A sum of squares for eight Majorana fermions with seven couplings

The γᵢ are Hermitian, with γᵢγⱼ + γⱼγᵢ = 2δᵢⱼ, and act on 16 states, of both fermion parities. A string is a Hermitian product such as iγ₁γ₂, and squares to 1. Enclose the lowest eigenvalue E₀ of
  (a) H = −2iγ₁γ₈ + iγ₃γ₈ + γ₁γ₂γ₄γ₇ − 4γ₁γ₂γ₆γ₇ − 3γ₂γ₃γ₄γ₆ − 3γ₂γ₃γ₆γ₇ + γ₂γ₄γ₅γ₇
  (b) H = −2iγ₁γ₈ − 3iγ₃γ₈ + γ₁γ₂γ₄γ₇ − 2γ₁γ₂γ₆γ₇ + γ₂γ₃γ₄γ₆ − 3γ₂γ₃γ₆γ₇ + 2γ₂γ₄γ₅γ₇
  (c) H = iγ₁γ₈ − iγ₃γ₈ + γ₁γ₂γ₄γ₇ + 3γ₁γ₂γ₆γ₇ + 2γ₂γ₃γ₄γ₆ + γ₂γ₃γ₆γ₇ − 3γ₂γ₄γ₅γ₇

Bounds are rounded outwards (lower ones down, upper ones up). Unless stated otherwise, percentages come from the rounded numbers as printed.

(a) Giving each term its own lowest eigenvalue, E₀ ≥ −15. The aim is to write the energy as a constant plus squares A†A, whose means cannot be negative. Take
  A₁ = γ₁γ₂γ₆γ₇ + γ₁γ₄γ₅γ₆
    A₁² = 2 + 2γ₂γ₄γ₅γ₇
  A₂ = 2γ₁ − 4γ₃ − iγ₈ − 3γ₂γ₄γ₆ − 3γ₂γ₆γ₇
    A₂†A₂ = 39 − 4iγ₁γ₈ − 12γ₁γ₂γ₄γ₆ − 12γ₁γ₂γ₆γ₇ + 8iγ₃γ₈ − 24γ₂γ₃γ₄γ₆ − 24γ₂γ₃γ₆γ₇
  A₃ = 6γ₁ − 3iγ₈ + 3γ₂γ₄γ₆ + 2γ₂γ₄γ₇ − 5γ₂γ₆γ₇
    A₃†A₃ = 83 − 36iγ₁γ₈ + 36γ₁γ₂γ₄γ₆ + 24γ₁γ₂γ₄γ₇ − 60γ₁γ₂γ₆γ₇
Let W = 12A₁² + 3A₂†A₂ + A₃†A₃, and compare it with the energy term by term:
operator | coefficient in W | in 24H
iγ₁γ₈ | 3·(−4) − 36 = −48 | −48
iγ₃γ₈ | 3·8 = 24 | 24
γ₁γ₂γ₄γ₇ | 24 | 24
γ₁γ₂γ₆γ₇ | 3·(−12) − 60 = −96 | −96
γ₂γ₃γ₄γ₆ | 3·(−24) = −72 | −72
γ₂γ₃γ₆γ₇ | 3·(−24) = −72 | −72
γ₂γ₄γ₅γ₇ | 12·2 = 24 | 24
γ₁γ₂γ₄γ₆ | 3·(−12) + 36 = 0 | 0
1 | 12·2 + 3·39 + 83 = 224 | 0
So 24H = W − 224. As ⟨W⟩ ≥ 0, E₀ ≥ −28/3 ≥ −9.3334.

For an upper bound, start from the uniform mixture with γ₂γ₃γ₄γ₆ = γ₁γ₂γ₆γ₇ = 1, γ₂γ₄γ₅γ₇ = −1. With c = cos θ and s = sin θ, U = exp(iθG/2) has U†PU = cP + i·sPG if P anticommutes with G. Apply U in turn for
  G = iγ₁γ₃, c₁ = 12/13, s₁ = −5/13
  G = γ₂γ₆γ₇γ₈, c₂ = 12/13, s₂ = 5/13
  G = iγ₁γ₅, c₃ = 40/41, s₃ = −9/41
Only products of the fixed strings have nonzero means in the starting state, so ⟨iγ₁γ₈⟩ = c₁s₂c₃ = 2400/6929, ⟨iγ₃γ₈⟩ = s₁s₂ = −25/169, ⟨γ₁γ₂γ₄γ₇⟩ = s₃ = −9/41, ⟨γ₁γ₂γ₆γ₇⟩ = c₁c₂c₃ = 5760/6929, ⟨γ₂γ₃γ₄γ₆⟩ = c₁ = 12/13, ⟨γ₂γ₃γ₆γ₇⟩ = −s₁c₂ = 60/169, ⟨γ₂γ₄γ₅γ₇⟩ = −c₃ = −40/41. This gives ⟨H⟩ = −2·(2400/6929) − 25/169 − 9/41 − 4·(5760/6929) − 3·(12/13) − 3·(60/169) − 40/41 = −1554/169 ≤ −9.1952.

Hence −9.3334 ≤ E₀ ≤ −9.1952, a gap of 1.5% of the trial energy's depth below the spectrum's mean (at 0). Numerically (uncertified) E₀ ≈ −9.2409, so the lower bound has 67% of the slack. Of the unrounded lower bound's slack in the ground state, in shares rounded to add up, the squares in turn hold 28%, 13%, 59%.

(b) Term by term, E₀ ≥ −14. Take
  A₁ = 6 − 9γ₂γ₃γ₆γ₇ − 2γ₄γ₇ + 6iγ₂γ₆γ₇γ₈
    A₁†A₁ = 157 − 108γ₂γ₃γ₆γ₇ + 36γ₂γ₃γ₄γ₆ − 108iγ₃γ₈
  A₂ = 3 − 4γ₁γ₂γ₆γ₇ + γ₄γ₆ − 3iγ₂γ₆γ₇γ₈
    A₂†A₂ = 35 − 24γ₁γ₂γ₆γ₇ + 8γ₁γ₂γ₄γ₇ − 24iγ₁γ₈
  A₃ = 6γ₇ − γ₁γ₂γ₄ − 6γ₂γ₄γ₅
    A₃†A₃ = 73 + 12γ₁γ₂γ₄γ₇ + 72γ₂γ₄γ₅γ₇
Let W = A₁†A₁ + 3A₂†A₂ + A₃†A₃:
operator | in W | in 36H
iγ₁γ₈ | 3·(−24) = −72 | −72
iγ₃γ₈ | −108 | −108
γ₁γ₂γ₄γ₇ | 3·8 + 12 = 36 | 36
γ₁γ₂γ₆γ₇ | 3·(−24) = −72 | −72
γ₂γ₃γ₄γ₆ | 36 | 36
γ₂γ₃γ₆γ₇ | −108 | −108
γ₂γ₄γ₅γ₇ | 72 | 72
1 | 157 + 3·35 + 73 = 335 | 0
So 36H = W − 335. Thus E₀ ≥ −335/36 ≥ −9.3056.

For an upper bound, start from the uniform mixture with γ₂γ₄γ₅γ₇ = −1, γ₂γ₃γ₆γ₇ = iγ₁γ₈ = 1. Apply U in turn for
  G = iγ₁γ₃, c₁ = 21/29, s₁ = 20/29
  G = iγ₁γ₅, c₂ = 40/41, s₂ = −9/41
  G = iγ₄γ₇, c₃ = 40/41, s₃ = −9/41
Then ⟨iγ₁γ₈⟩ = c₁c₂ = 840/1189, ⟨iγ₃γ₈⟩ = s₁ = 20/29, ⟨γ₁γ₂γ₄γ₇⟩ = s₂ = −9/41, ⟨γ₁γ₂γ₆γ₇⟩ = s₁c₂c₃ = 32000/48749, ⟨γ₂γ₃γ₄γ₆⟩ = c₁s₃ = −189/1189, ⟨γ₂γ₃γ₆γ₇⟩ = c₁c₃ = 840/1189, ⟨γ₂γ₄γ₅γ₇⟩ = −c₂ = −40/41. This gives ⟨H⟩ = −2·(840/1189) − 3·(20/29) − 9/41 − 2·(32000/48749) − 189/1189 − 3·(840/1189) + 2·(−40/41) ≤ −9.2438.

Hence −9.3056 ≤ E₀ ≤ −9.2438, a gap of 0.67% of the trial energy's depth below the spectrum's mean (at 0). Numerically E₀ ≈ −9.2898, so the upper bound has 74% of the slack. The squares hold 14%, 75%, 11%.

(c) Term by term, E₀ ≥ −12. Take
  A₁ = 3γ₂γ₃γ₆γ₇ + 3γ₄γ₇ − iγ₂γ₆γ₇γ₈
    A₁†A₁ = 19 + 18γ₂γ₃γ₄γ₆ − 6iγ₃γ₈
  A₂ = 1 + 3iγ₁γ₈ − iγ₃γ₈ + 3iγ₂γ₆γ₇γ₈
    A₂†A₂ = 20 + 6iγ₁γ₈ − 2iγ₃γ₈ + 18γ₁γ₂γ₆γ₇ + 6γ₂γ₃γ₆γ₇
  A₃ = 3γ₄ + γ₁γ₂γ₇ + 3γ₂γ₅γ₇
    A₃†A₃ = 19 + 6γ₁γ₂γ₄γ₇ − 18γ₂γ₄γ₅γ₇
Let W = 2A₁†A₁ + 3A₂†A₂ + 3A₃†A₃:
operator | in W | in 18H
iγ₁γ₈ | 3·6 = 18 | 18
iγ₃γ₈ | 2·(−6) + 3·(−2) = −18 | −18
γ₁γ₂γ₄γ₇ | 3·6 = 18 | 18
γ₁γ₂γ₆γ₇ | 3·18 = 54 | 54
γ₂γ₃γ₄γ₆ | 2·18 = 36 | 36
γ₂γ₃γ₆γ₇ | 3·6 = 18 | 18
γ₂γ₄γ₅γ₇ | 3·(−18) = −54 | −54
1 | 2·19 + 3·20 + 3·19 = 155 | 0
So 18H = W − 155. Thus E₀ ≥ −155/18 ≥ −8.6112.

For an upper bound, start from the uniform mixture with γ₂γ₃γ₄γ₆ = γ₁γ₂γ₆γ₇ = −1, γ₂γ₄γ₅γ₇ = 1. Apply U in turn for
  G = γ₂γ₄γ₆γ₈, c₁ = 15/17, s₁ = 8/17
  G = iγ₄γ₇, c₂ = 40/41, s₂ = −9/41
  G = iγ₁γ₅, c₃ = 40/41, s₃ = 9/41
Then ⟨iγ₁γ₈⟩ = 0, ⟨iγ₃γ₈⟩ = s₁ = 8/17, ⟨γ₁γ₂γ₄γ₇⟩ = −s₃ = −9/41, ⟨γ₁γ₂γ₆γ₇⟩ = −c₂c₃ = −1600/1681, ⟨γ₂γ₃γ₄γ₆⟩ = −c₁c₂ = −600/697, ⟨γ₂γ₃γ₆γ₇⟩ = c₁s₂ = −135/697, ⟨γ₂γ₄γ₅γ₇⟩ = c₃ = 40/41. This gives ⟨H⟩ = −8/17 − 9/41 + 3·(−1600/1681) + 2·(−600/697) − 135/697 − 3·(40/41) ≤ −8.3877.

Hence −8.6112 ≤ E₀ ≤ −8.3877, a gap of 2.7% of the trial energy's depth below the spectrum's mean (at 0). Numerically E₀ ≈ −8.4930, so the lower bound has 53% of the slack. The squares hold 20%, 43%, 37%.